Onsager's bound for No³¹⁺

In atomic units and in the continuum, 71 electrons around a fixed charge 102 have H = Σ (pᵢ²/2 − 102/rᵢ) + Σ 1/rᵢⱼ, with 2485 pairs. Bound the lowest energy E.

Final and intermediate bounds are rounded outwards (lower ones down, upper ones up), with their coefficients rounded in the safe direction. Gaps and percentages come from the printed numbers.

1. Bare shells. The repulsion is positive and can be dropped. The levels −5202/n², with 2n² places each, fill as 2, 8, 18, 32, 11, so E ≥ −5202·(2 + 8/4 + 18/9 + 32/16 + 11/25) ≥ −43910.

2. Screened shells. Let v = δ/(e^(δr) − 1). Lowering the centrifugal 1/r² to v² + δv makes −102v solvable (Eckart), with levels −(102/n − nδ/2)²/2 for all ℓ < n. Once n²δ ≥ 204 a level counts as 0, which is higher. Their filled sum is at least
S = −(102 − δ/2)² − 4(51 − δ)² − 9(34 − 3δ/2)² − 16(51/2 − 2δ)² = −41616 + 3060δ − 177δ²/2, if δ ≥ 8.16, which unbinds n = 5 and leaves 11 of the 71 at zero energy.
A cloud with potential Q(1/r − v) turns p²/2 − 102/r into Q/102 of the screened operator plus 1 − Q/102 of the bare one, and each is filled separately.

3. Onsager's inequality. The kernel (1 − e^(−μr))/r < 1/r is positive definite, and completing its square about a potential u(r)/r with u(0) = 0 gives Σ 1/rᵢⱼ ≥ Σ u(rᵢ)/rᵢ − ½∫(u′² + u″²/μ²)dr − 71μ/2. For u = Q(1 − rv) the integral term is Q²(δ + δ³/(5μ²))(15 − π²)/36, and (15 − π²)/36 < 1/7. The best μ/δ is near (4Q²/2485)^(1/3). Here and below, the rows show the best Q from a scan of integers, and a few others.
Q = 35, μ = 1.3δ: E ≥ (35/102)S − (67/102)·43910 − (1225/7 + 1225/(35·1.3²) + 71·1.3/2)δ ≥ −43130 + 808.1δ − 30.37δ², at least −37760 for δ = 13.
Q = 53, μ = 1.7δ: E ≥ (53/102)S − (49/102)·43910 − (2809/7 + 2809/(35·1.7²) + 71·1.7/2)δ ≥ −42720 + 1100δ − 45.99δ², at least −36150 for δ = 12.
Q = 71, μ = 2δ: E ≥ (71/102)S − (31/102)·43910 − (5041/7 + 5041/(35·2²) + 71·2/2)δ ≥ −42320 + 1302δ − 61.61δ², at least −35460 for δ = 11.
Q = 77, μ = 2.1δ: E ≥ (77/102)S − (25/102)·43910 − (5929/7 + 5929/(35·2.1²) + 71·2.1/2)δ ≥ −42180 + 1350δ − 66.81δ², at least −35370 for δ = 10.

4. A trial state. For this bound, take the filling 1s² 2p⁶ 2s² 3d¹⁰ 3s² 3p⁶ 4f¹⁴ 4s² 4p⁶ 4d¹⁰ 5g¹¹, which needn't be the atom's own. Average over determinants and drop exchange. By Newton's theorem each pair repels by at most ⟨1/r⟩ of its later member, so each subshell sees a point charge Z* and can be hydrogenic. Within a nodeless one there is a further factor 1 − C(4n, 2n)/16ⁿ, at most 5/8 for 1s, 0.73 for 2p, 0.78 for 3d, 0.81 for 4f and 0.83 for 5g. Some combination of hydrogenic 3d and 4d is orthogonal to the 3d already chosen, and serves as 4d with energy at most −Z*²/32; likewise for 2s, 3s, 3p, 4s and 4p.
1s²: Z* = 102 − 5/16 = 101.6875, energy −2·101.6875²/2 ≤ −10340
2p⁶: Z* = 102 − 2 − 2.5·0.73 = 98.175, energy −6·98.175²/8 ≤ −7228
2s²: Z* = 102 − 8 − 0.5 = 93.5, energy −2·93.5²/8 ≤ −2185
3d¹⁰: Z* = 102 − 10 − 4.5·0.78 = 88.49, energy −10·88.49²/18 ≤ −4350
3s²: Z* = 102 − 20 − 0.5 = 81.5, energy −2·81.5²/18 ≤ −738
3p⁶: Z* = 102 − 22 − 2.5 = 77.5, energy −6·77.5²/18 ≤ −2002
4f¹⁴: Z* = 102 − 28 − 6.5·0.81 = 68.735, energy −14·68.735²/32 ≤ −2066
4s²: Z* = 102 − 42 − 0.5 = 59.5, energy −2·59.5²/32 ≤ −221
4p⁶: Z* = 102 − 44 − 2.5 = 55.5, energy −6·55.5²/32 ≤ −577
4d¹⁰: Z* = 102 − 50 − 4.5 = 47.5, energy −10·47.5²/32 ≤ −705
5g¹¹: Z* = 102 − 60 − 5·0.83 = 37.85, energy −11·37.85²/50 ≤ −315
The sum is −30727, and rounding up, E ≤ −30720.

Result: −35370 ≤ E ≤ −30720. Relative to the trial state's total binding, 30720, the gaps are 42.9% (no repulsion) and 15.1% (Onsager). Screening with Q = 77 closes 64.7% of the first gap.

Uncertified slack: at Q = 77 and δ = 10 the true one-particle levels are 1s² −4826, 2s² −953, 2p⁶ −947, 3s² −277, 3p⁶ −271, 3d¹⁰ −260, 4s² −86, 4p⁶ −81, 4d¹⁰ −72, 4f¹⁴ −57, 5s² −33, 5p⁶ −31, 5d³ −27. They sum to about −24529, against (77/102)S − (25/102)·43910 ≈ −25759, so step 2 loses 1230. A numerical mean field with exchange gives −32379, which is 1659 below the trial bound. That leaves 1761 of the gap 4650 to Onsager's step and that estimate's own error.

Second case. Onsager's bound for Hs³⁷⁺. 71 electrons around a fixed charge 108 have H = Σ (pᵢ²/2 − 108/rᵢ) + Σ 1/rᵢⱼ, with 2485 pairs.

1. Bare shells. The levels −5832/n², with 2n² places each, fill as 2, 8, 18, 32, 11, so E ≥ −5832·(2 + 8/4 + 18/9 + 32/16 + 11/25) ≥ −49230.

2. Screened shells. Their filled sum is at least
S = −(108 − δ/2)² − 4(54 − δ)² − 9(36 − 3δ/2)² − 16(27 − 2δ)² = −46656 + 3240δ − 177δ²/2, if δ ≥ 8.64, which unbinds n = 5 and leaves 11 of the 71 at zero energy.

3. Onsager's inequality. The kernel (1 − e^(−μr))/r < 1/r is positive definite, and completing its square about a potential u(r)/r with u(0) = 0 gives Σ 1/rᵢⱼ ≥ Σ u(rᵢ)/rᵢ − ½∫(u′² + u″²/μ²)dr − 71μ/2. The best μ/δ is near (4Q²/2485)^(1/3).
Q = 35, μ = 1.3δ: E ≥ (35/108)S − (73/108)·49230 − (1225/7 + 1225/(35·1.3²) + 71·1.3/2)δ ≥ −48400 + 808.1δ − 28.69δ², at least −42710 for δ = 14.
Q = 53, μ = 1.7δ: E ≥ (53/108)S − (55/108)·49230 − (2809/7 + 2809/(35·1.7²) + 71·1.7/2)δ ≥ −47970 + 1100δ − 43.44δ², at least −41020 for δ = 13.
Q = 71, μ = 2δ: E ≥ (71/108)S − (37/108)·49230 − (5041/7 + 5041/(35·2²) + 71·2/2)δ ≥ −47540 + 1302δ − 58.19δ², at least −40260 for δ = 11.
Q = 77, μ = 2.1δ: E ≥ (77/108)S − (31/108)·49230 − (5929/7 + 5929/(35·2.1²) + 71·2.1/2)δ ≥ −47400 + 1350δ − 63.10δ², at least −40190 for δ = 11.

4. A trial state.
1s²: Z* = 108 − 5/16 = 107.6875, energy −2·107.6875²/2 ≤ −11596
2p⁶: Z* = 108 − 2 − 2.5·0.73 = 104.175, energy −6·104.175²/8 ≤ −8139
2s²: Z* = 108 − 8 − 0.5 = 99.5, energy −2·99.5²/8 ≤ −2475
3d¹⁰: Z* = 108 − 10 − 4.5·0.78 = 94.49, energy −10·94.49²/18 ≤ −4960
3s²: Z* = 108 − 20 − 0.5 = 87.5, energy −2·87.5²/18 ≤ −850
3p⁶: Z* = 108 − 22 − 2.5 = 83.5, energy −6·83.5²/18 ≤ −2324
4f¹⁴: Z* = 108 − 28 − 6.5·0.81 = 74.735, energy −14·74.735²/32 ≤ −2443
4s²: Z* = 108 − 42 − 0.5 = 65.5, energy −2·65.5²/32 ≤ −268
4p⁶: Z* = 108 − 44 − 2.5 = 61.5, energy −6·61.5²/32 ≤ −709
4d¹⁰: Z* = 108 − 50 − 4.5 = 53.5, energy −10·53.5²/32 ≤ −894
5g¹¹: Z* = 108 − 60 − 5·0.83 = 43.85, energy −11·43.85²/50 ≤ −423
The sum is −35081, and rounding up, E ≤ −35080.

Result: −40190 ≤ E ≤ −35080. Relative to the trial state's total binding, 35080, the gaps are 40.3% (no repulsion) and 14.6% (Onsager). Screening with Q = 77 closes 63.9% of the first gap.

Uncertified slack: at Q = 77 and δ = 11 the true one-particle levels are 1s² −5419, 2s² −1078, 2p⁶ −1070, 3s² −320, 3p⁶ −314, 3d¹⁰ −300, 4s² −106, 4p⁶ −101, 4d¹⁰ −91, 4f¹⁴ −74, 5s² −45, 5p⁶ −42, 5d³ −37. They sum to about −28155, against (77/108)S − (31/108)·49230 ≈ −29620, so step 2 loses 1465. A numerical mean field with exchange gives −36907, which is 1827 below the trial bound. That leaves 1818 of the gap 5110 to Onsager's step and that estimate's own error.